Two-dimensional LiHe⁴⁺ at a bond length of 0.5 in a trap: finding a lower bound with a short, complete proof

An electron moves in the xz plane around two fixed nuclei on the z axis: A, of charge 3, at z = −0.25, and B, of charge 2, at z = 0.25. Its distances are a from A, b from B and r from the origin. A harmonic trap of frequency 25 is centred on the origin. E is the ground-state energy. In atomic units, without the constant Coulomb energy between A and B,
  H = −∇²/2 + V, with V = −3/a − 2/b + 625r²/2.
A large variational calculation gives E ≈ −3.0302 (computed). The task is to prove a lower bound without a basis set.

Use the elliptic coordinates λ = 2(a + b) and μ = 2(a − b), and let p = λ² − μ², so that λ ≥ 1, −1 ≤ μ ≤ 1 and V = 625(−1 + λ² + μ²)/32 − 20λ/p + 4μ/p. The lowest state is unique and has no nodes, so it is a function of λ and μ. With Δ = ∇²,
  |∇λ|² = 16(λ² − 1)/p, |∇μ|² = 16(1 − μ²)/p, ∇λ·∇μ = 0, Δλ = 16λ/p, Δμ = −16μ/p.

The local energy of φ = exp(−S) is
  W = Hφ/φ = V + ΔS/2 − |∇S|²/2.
For any state ψ of this form, integration by parts gives ⟨ψ|H − W|ψ⟩ = ∫|∇ψ − ψ∇φ/φ|²/2 ≥ 0, so E ≥ inf W (Barta's inequality). Here S must be finite inside the region. It may have cusps, but no kink across a line, which would add a delta function to W. To be checked by hand, the proof must be short, so allow at most 20 terms in the numerator of W minus a constant, as one fraction in λ and μ. Limits are for ε → 0⁺. Proved bounds are rounded outwards.

A beam search adds simple terms to S one at a time, within that limit, with constants sized from the variational calculation. At each step it keeps up to three forms of S, judged by their gap to the computed E and the length of the numerator, and in all it tries about 100. The steps below retrace the start of the winning form, and show in hindsight that all but the last fall short of the final bound. Each new term is compared with others that are picked afterwards, from those that do clearly worse, or from the best few of those that are too long for the search.

Start with S = αλ + βμ, for which
  W = −8α²(λ² − 1)/p − 8β²(1 − μ²)/p + 625(−1 + λ² + μ²)/32 + 4(2α − 5)λ/p + 4(1 − 2β)μ/p.
A search over simple configurations finds a few that bound inf W from above.
  At λ = 1 + ε, μ = 1 (at B), εW tends to C₁ = 4α − 4β − 8, which must not be negative.
  At λ = 1.2, μ = −1 (on the axis, 0.050 from A), W is W₁ = −8α² + 240α/11 + 200β/11 − 3125/88.
So inf W ≤ W₁ + 50C₁/11 = −8α² + 40α − 575/8 = −175/8 − 2(2α − 5)². Whatever the coefficients, that is at most −21.

Some candidates for a term γf, with all the coefficients optimized (computed):
  f | terms in the numerator | best γ | inf W
  ln(2 − μ²) | 17 | 0.31 | −8.3
  μ² | 8 | −0.24 | −9.8
  1/λ² | 12 | 0.23 | −20.4
  λμ | 9 | no gain (meaning under about 1% of what is left to gain)
  μ³ | 9 | no gain
  ln(λ² + μ²) | 23 | −0.40 | −13.4
  1/(2 + μ) | 24 | −1.2 | −10.0
  μ⁴ | 11 | −0.15 | −8.0
The winning form has f = μ⁴, for which Δf = 64(3μ² − 4μ⁴)/p, so that S = αλ + βμ + γμ⁴ and
  W = −8α²(λ² − 1)/p + 625(−1 + λ² + μ²)/32 + 4(2α − 5)λ/p + 4(1 − 2β)μ/p + 96γμ²(1 − μ²)/p − 32γμ⁴/p − 8(1 − μ²)(β + 4γμ³)²/p.
A search over simple configurations finds a few that bound inf W from above.
  At λ = 1, μ = ε − 1 (at A), εW tends to C₁ = 4α + 4β − 16γ − 12, which must not be negative.
  At λ = 1.2, μ = 1 (on the axis, 0.050 from B), W is W₁ = −8α² + 240α/11 − 200β/11 − 800γ/11 − 1525/88.
  At λ = 1.1, μ = −0.75 (0.088 from A), W is W₂ = −96α²/37 − 200β²/37 + 675βγ/37 − 18225γ²/1184 + 3520α/259 + 2400β/259 + 5400γ/259 − 3119225/132608.
So inf W ≤ W₁/4 + 3W₂/4 + 4925C₁/30118 = −146α²/37 − 150β²/37 + 2025βγ/148 − 54675γ²/4736 + 1718410α/105413 + 322400β/105413 − 544050γ/105413 − 5167503325/215885824, which is concave. Whatever the coefficients, that is at most −6.5.

Some candidates for a term δf, with all the coefficients optimized (computed):
  f | terms in the numerator | best δ | inf W
  μ²/λ² | 20 | 0.12 | −7.5
  λμ⁴ | 20 | no gain
  1/(1.5 + μ) | 28 | 0.051 | −7.3
  ln(0.5 + λ²) | 29 | −2.6 | −3.9
  ln(λ) | 13 | −1.5 | −4.5
Another candidate within the limit, ln(1 + λ), does better at this step. But the winning form has f = ln(λ), for which Δf = 16/(λ²p), so that S = αλ + βμ + γμ⁴ + δ ln(λ).
The winning form has one more term, 1/λ², which raises inf W to about −3.98 (computed). But no short proof is found beyond this step, so stop here.
This step's optimum has α ≈ 3.62, β ≈ 0.413, γ ≈ −0.123 and δ ≈ −1.51. To leave room to round the coefficients, aim for E ≥ −4.6. No short proof of that is found, nor of E ≥ −5, so settle for E ≥ −6. The best bound proved along the way is E ≥ −5, with S = 29λ/8 + 5μ/12 − μ⁴/8 − 3 ln(λ)/2, but its proof is not short enough to check by hand.

Round the coefficients to fractions one at a time, optimizing the rest again. Repeat with larger denominators, and keep the shortest proof found. With S = 11λ/3 + 3μ/8 − μ⁴/8 − 3 ln(λ)/2,
  p(V + 6) = −20λ − 433λ²/32 + 625λ⁴/32 + 4μ + 433μ²/32 − 625μ⁴/32
  pΔS/2 = 88λ/3 − 12/λ² − 3μ − 12μ² + 16μ⁴
  p|∇S|²/2 = 8(11/3 − 3/(2λ))²(λ² − 1) + 8(1 − μ²)(3/8 − μ³/2)²
The variables separate, as p(W + 6) = F + G with
  F = 6/λ² − 88/λ + 806/9 + 292λ/3 − 34873λ²/288 + 625λ⁴/32
  G = μ + 49μ²/32 − 113μ⁴/32 − 8(1 − μ²)(3/8 − μ³/2)²
Numerically, F is lowest near λ = 1.29, at 3.090, and G near μ = −1.00, at −3.000. As p > 0, it is enough to prove F ≥ 3.05 and G ≥ −3.05.
Clearing the denominators of F,
  N = 1440λ²(F − 3.05) = 8640 − 126720λ + 124568λ² + 140160λ³ − 174365λ⁴ + 28125λ⁶
Put λ = 1 + w, with w ≥ 0. Then
  N = 408 + 14186w − 79267w² + 5200w³ + 247510w⁴ + 168750w⁵ + 28125w⁶
Rounding each coefficient down gives N ≥ 4Q, where
  Q = 102 + 3525w − 19825w² + 1300w³ + 61750w⁴ + 42000w⁵ + 7025w⁶
    Its terms come closest to cancelling near w = 0.29, so try simple squares, including some that are small there, and choose among them by linear programming:
    = 6w(100 + 167w)(2 − 7w)² + (2 − 23w²)²(215 + 714w)/9 + 806w(1 − 3w)² + 58/9 + 5w/3 + 7w²/9 + 2w³/3 + 133w⁴/9 + 98w⁵/3 + 7025w⁶
Clearing the denominators of G,
  M = 160(3.05 + G) = 308 + 160μ + 425μ² + 480μ³ − 565μ⁴ − 480μ⁵ − 320μ⁶ + 320μ⁸
Put μ = 2v − 1, with 0 ≤ v ≤ 1. Then
  M = 8 − 60v + 18220v² − 108640v³ + 310960v⁴ − 527360v⁵ + 552960v⁶ − 327680v⁷ + 81920v⁸
    = 2v²(1 − v)²(783 + 8150v⁵) + 2252v⁶(1 − v²) + 8v³(1 − v)⁴(1130 + 333v) + 16300v²(1 − v)⁷ + 8(1 − v)⁸ + 4v + 130v² + 30v⁴ + 4v⁵ + 160v⁶
In the final forms, every term is a product of squares and of factors that are nonnegative in the allowed ranges, so W ≥ −6 everywhere, and E ≥ −6.